A sum of squares for three coupled anharmonic coordinates

(a) A particle in three dimensions has H = −∇² + V with V = x⁴/4 + y⁴ + 2y²z² + x²z/4 + z²/4 (ħ²/2m = 1). E₀ is its lowest energy. Enclose E₀ between a sum of squares and a Gaussian.
(b) As in (a), with V = x⁴/4 + y⁴ + 2y²z² + x²z/4 + z²/2.
(c) As in (a), with V = x⁴/4 + y⁴ + 2y²z² + x²z/4 + 4z².

Bounds are rounded outwards (lower ones down, upper ones up). Gaps and percentages come from the rounded numbers as printed.

(a) For any real vector field W, H = ΣAᵢ†Aᵢ + U with Aᵢ = ∂ᵢ + Wᵢ and U = V + div W − |W|². So E₀ ≥ min U.

W = (x/3, y/3, z/3) has div W = 1 and |W|² = x²/9 + y²/9 + z²/9, so
  U = x⁴/4 + y⁴ + 2y²z² + x²z/4 − x²/9 − y²/9 + 5z²/36 + 1
    = (1/4)(x² + z/2 − 2/9)² + (y² − 1/18)² + 2y²z² + (11/144)(z + 4/11)² + 3473/3564
and E₀ ≥ 3473/3564 > 0.97.

W = (2x/3, y, z/3) has div W = 2 and |W|² = 4x²/9 + y² + z²/9, so
  U = x⁴/4 + y⁴ + 2y²z² + x²z/4 − 4x²/9 − y² + 5z²/36 + 2
    = (1/4)(x² + z/2 − 8/9)² + (y² − z/6 − 7/12)² + 2(yz + y/12)² + 11y²/72 + (7/144)(z + 2/7)² + 13229/9072
and E₀ ≥ 13229/9072 > 1.45.

W = (3x/5, y, 2z/5 + 1/5) has div W = 2 and |W|² = 9x²/25 + y² + 4z²/25 + 4z/25 + 1/25, so
  U = x⁴/4 + y⁴ + 2y²z² + x²z/4 − 9x²/25 − y² + 9z²/100 − 4z/25 + 49/25
    = (1/4)(x² + z/2 − 18/25)² + (y² − 1/2)² + 2y²z² + (11/400)(z + 4/11)² + 43361/27500
and E₀ ≥ 43361/27500 > 1.57.

Upper bound. Let ψ² be Gaussian with variances (α, β, δ) and mean (0, 0, z₀), so that its kinetic energy is 1/(4α) + 1/(4β) + 1/(4δ). Here ⟨V⟩ = 3α²/4 + 3β² + 2z₀²β + 2βδ + z₀α/4 + z₀²/4 + δ/4. With α = 1/2, β = 1/3, δ = 1/2 and z₀ = 0, E₀ ≤ (1/2 + 3/4 + 1/2) + (3/16 + 1/3 + 1/3 + 1/8) = 131/48 < 2.73.

So 1.57 ≤ E₀ ≤ 2.73, a gap of 44% of the zero-point energy. Numerically (uncertified) E₀ ≈ 2.643. On the same scale the lower bounds 0.97, 1.45 and 1.57 miss it by 63%, 45% and 41%, and the upper by 3.3%.

(b) W = (5x/8, 5y/8, 5z/8) has div W = 15/8 and |W|² = 25x²/64 + 25y²/64 + 25z²/64, so
  U = x⁴/4 + y⁴ + 2y²z² + x²z/4 − 25x²/64 − 25y²/64 + 7z²/64 + 15/8
    = (1/4)(x² − y²/2 + z/2 − 25/32)² + (15/16)(y² − z/5 − 107/240)² + x²y²/4 + 2(yz + y/8)² + 7y²/32 + (3/320)(z + 3/2)² + 2327/1536
and E₀ ≥ 2327/1536 > 1.51.

W = (5x/8, y, 5z/8) has div W = 9/4 and |W|² = 25x²/64 + y² + 25z²/64, so
  U = x⁴/4 + y⁴ + 2y²z² + x²z/4 − 25x²/64 − y² + 7z²/64 + 9/4
    = (1/4)(x² + z/2 − 25/32)² + (y² − z/6 − 7/12)² + 2(yz + y/12)² + 11y²/72 + (11/576)(z + 1/44)² + 79169/45056
and E₀ ≥ 79169/45056 > 1.75.

W = (2x/3, y, x²/6 + 2z/3) has div W = 7/3 and |W|² = x⁴/36 + 2x²z/9 + 4x²/9 + y² + 4z²/9, so
  U = 2x⁴/9 + y⁴ + 2y²z² + x²z/36 − 4x²/9 − y² + z²/18 + 7/3
    = (2/9)(x² + z/16 − 1)² + (y² − 1/2)² + 2y²z² + (7/128)(z + 16/63)² + 4213/2268
and E₀ ≥ 4213/2268 > 1.85.

Upper bound. Here ⟨V⟩ = 3α²/4 + 3β² + 2z₀²β + 2βδ + z₀α/4 + z₀²/2 + δ/2. With α = 1/2, β = 1/3, δ = 1/2 and z₀ = 0, E₀ ≤ (1/2 + 3/4 + 1/2) + (3/16 + 1/3 + 1/3 + 1/4) = 137/48 < 2.86.

So 1.85 ≤ E₀ ≤ 2.86, a gap of 36% of the zero-point energy. Numerically (uncertified) E₀ ≈ 2.778. On the same scale the lower bounds 1.51, 1.75 and 1.85 miss it by 46%, 37% and 33%, and the upper by 3.0%.

(c) W = (x, y, z) has div W = 3 and |W|² = x² + y² + z², so
  U = x⁴/4 + y⁴ + 2y²z² + x²z/4 − x² − y² + 3z² + 3
    = (1/4)(x² + z/2 − 2)² + (y² − 1/2)² + 2y²z² + (47/16)(z + 4/47)² + 325/188
and E₀ ≥ 325/188 > 1.72.

W = (5x/8, y, 31z/16) has div W = 57/16 and |W|² = 25x²/64 + y² + 961z²/256, so
  U = x⁴/4 + y⁴ + 2y²z² + x²z/4 − 25x²/64 − y² + 63z²/256 + 57/16
    = (1/4)(x² + z/2 − 25/32)² + (y² − 1/2)² + 2y²z² + (47/256)(z + 25/47)² + 598321/192512
and E₀ ≥ 598321/192512 > 3.10.

Upper bound. Here ⟨V⟩ = 3α²/4 + 3β² + 2z₀²β + 2βδ + z₀α/4 + 4z₀² + 4δ. With α = 1/2, β = 1/3, δ = 1/4 and z₀ = −1/60, E₀ ≤ (1/2 + 3/4 + 1) + (3/16 + 1/3 + 901/5400 − 1/480 + 901/900) = 85033/21600 < 3.94.

So 3.10 ≤ E₀ ≤ 3.94, a gap of 22% of the zero-point energy. Numerically (uncertified) E₀ ≈ 3.888. On the same scale the lower bounds 1.72 and 3.10 miss it by 56% and 20%, and the upper by 1.3%.